Weighted cluster bounds for the Kondo lattice model on the simple cubic lattice at n = 1

Spin-½ electrons move on an infinite three-dimensional lattice. Each site i also has a localized spin ½, labelled i′. The bond vectors, in the lattice basis, are (1,0,0), (0,1,0), (0,0,1). Each site has six bonds.

  H = −Σ_bonds t T_ij + Σ_sites J_K S_i·S_i′,

with T_ij = Σ_σ (c†_iσ c_jσ + h.c.) and S_i the spin at i. Here t = 1 and J_K = 4. There is n = 1 electron per site, and e is the ground-state energy per site. How well do clusters of 2 to 6 sites, and stars, bound e from below?

Bounds are rounded outwards (lower ones down, upper ones up), and levels are rounded down unless marked “about”. Gaps and percentages come from the printed numbers.

Single bonds. Sharing each site's terms equally among its bonds writes H as a sum of two-site operators h.
  3 per cell: h = −T_12 + (2/3)(S_1·S_1′ + S_2·S_2′). With N = 0 to 4 electrons the lowest levels are 0, −1/6 − (1/3)√13 ≥ −1.3686, −2.1182, −1/6 − (1/3)√13 ≥ −1.3686 and 0.
The minima add, so e ≥ 3 × (−2.1182) = −6.3546.

Stars. Give each site its own terms and half of each of its bonds. Its neighbours then enter through a single orbital 2, with hopping ½√(Σt²).
  Σt² = 6 × 1², so h = −√1.5 T_12 + 4 S_1·S_1′, with lowest levels 0, −1.5 − 0.5√15 ≥ −3.4365, −3.5781, −1.5 − 0.5√15 ≥ −3.4365 and 0 for N = 0 to 4.
So e ≥ −3.5781.

Upper bounds come from trial states. Uncorrelated sites, filled at random so as to minimize just the on-site terms, have energy −3. A Fermi sea among frozen local spins (hardly any net spin) gives e ≤ −2.3438. Separate rods holding 1/2 of the bonds, in matrix-product states of bond dimension 120, give e ≤ −3.2515. A gap is the distance from a lower bound to −3.2515, relative to the energy −3 + 3.2515 = 0.2515 gained over the uncorrelated sites.

Anderson's clusters. Averaging a ground state over the lattice's symmetries keeps its energy and gives equivalent terms equal means. So if a cluster operator h has the same total coefficient, for each type of term, as one cell of H, then e = ⟨h⟩, which is at least the lowest level λ of h over all sectors of particle number and Sᶻ. Particle–hole symmetry makes a chemical potential unnecessary. A cluster's means refer to the lowest state of h, or to a mixture if there are several. The table gives the lower bound on e when each total is shared equally, and when the shares are optimized. Sites are named by position, so 100 is the site at (1,0,0).
row | sites | shape | bonds | largest sector | equal weights | optimized | gap | seconds
(a) | 000 001 010 | path | 2 | 56 | −5.2710 | −4.8100 | 620% | 0.1
(b) | 000 001 010 011 | 4-ring | 4 | 346 | −4.4313 | −4.4313 | 469% | 0.1
(c) | 000 001 010 100 | star | 3 | 346 | −4.8911 | −4.2091 | 381% | 0.2
(d) | 000 001 010 011 100 | 4-ring, one dangling site | 5 | 2252 | −4.4440 | −4.1712 | 366% | 2
(e) | 001 010 011 012 021 | star | 4 | 2252 | −4.6867 | −3.8945 | 256% | 1
(f) | 000 001 010 011 100 101 | two 4-rings | 7 | 15184 | −4.2448 | −4.1078 | 340% | 64
(g) | 001 010 011 012 021 111 | star | 5 | 15184 | −4.5533 | −3.7042 | 180% | 69
With equal weights (d), (e) and (g) each lose to some smaller cluster. Optimized, (c) with 4 sites beats every equal-weight row. At equal size, optimized (c) beats (b), (e) beats (d) and (g) beats (f) despite having fewer bonds. No row reaches the star bound.

Number the sites as listed, from 1. Row (a) has bonds 12 13. Its optimized weights round to
  h = −3(T_12 + T_13)/2 + 4 S_1·S_1′.
With 0, 1, 2, … electrons the lowest levels are about 0.00, −4.10, −4.810, −4.810, −4.810, −4.10, 0.00. The proved minimum gives e ≥ −4.8100.

Row (c) has bonds 12 13 14. Its optimized weights round to
  h = −3(T_12 + T_13 + T_14)/3 + 4 S_1·S_1′.
The levels are about 0.00, −3.79, −4.209, −4.209, −4.209, −4.209, −4.209, −3.79, 0.00. The proved minimum gives e ≥ −4.2091.

Row (d) has bonds 12 13 15 24 34. Its optimized weights round to
  h = −1.89(T_12 + T_13)/2 − 0.78 T_15 − 0.33(T_24 + T_34)/2 + 3.46 S_1·S_1′ + 0.27(S_2·S_2′ + S_3·S_3′)/2 + 0.27 S_4·S_4′.
The levels are about 0.00, −3.32, −3.83, −4.06, −4.143, −4.171, −4.143, −4.06, −3.83, −3.32, 0.00. The proved minimum gives e ≥ −4.1712.

Row (e) has bonds 13 23 34 35. In its certificate, h is the sum over rows of the coefficient times the average of the operators.
operators | equal share | mean at equal shares (uncertified) | optimized coefficient, rounded
S_i·S_i′, total 4:
  S_1·S_1′, S_2·S_2′, S_4·S_4′, S_5·S_5′ | 4/5 | −0.57 | 0
  S_3·S_3′ | 1/5 | −0.18 | 4
The terms that leave no choice add −3(T_13 + T_23 + T_34 + T_35)/4.
The levels are about 0.00, −3.62, −3.894, −3.894, −3.894, −3.894, −3.894, −3.894, −3.894, −3.62, 0.00. The proved minimum gives e ≥ −3.8945. Equal weights let ⟨S_3·S_3′⟩ exceed ⟨S_1·S_1′⟩ by 0.39, and the optimum brings both to about −0.50.

Reweighting (e) gains 0.7922, or 55% of its gap at equal weights.

The gap 0.6430 of (e) splits among the terms of H by the difference of their uncertified means:
term | coefficient per site | mean in the bound | in the best trial state | part of the gap
T_ij | −3 | 0.6342 | 0.1676 | 1.400
S_i·S_i′ | 4 | −0.4980 | −0.6872 | −0.757

Result: −3.5781 ≤ e ≤ −3.2515, a gap of 130%. The lower bound comes from the stars, as worked above.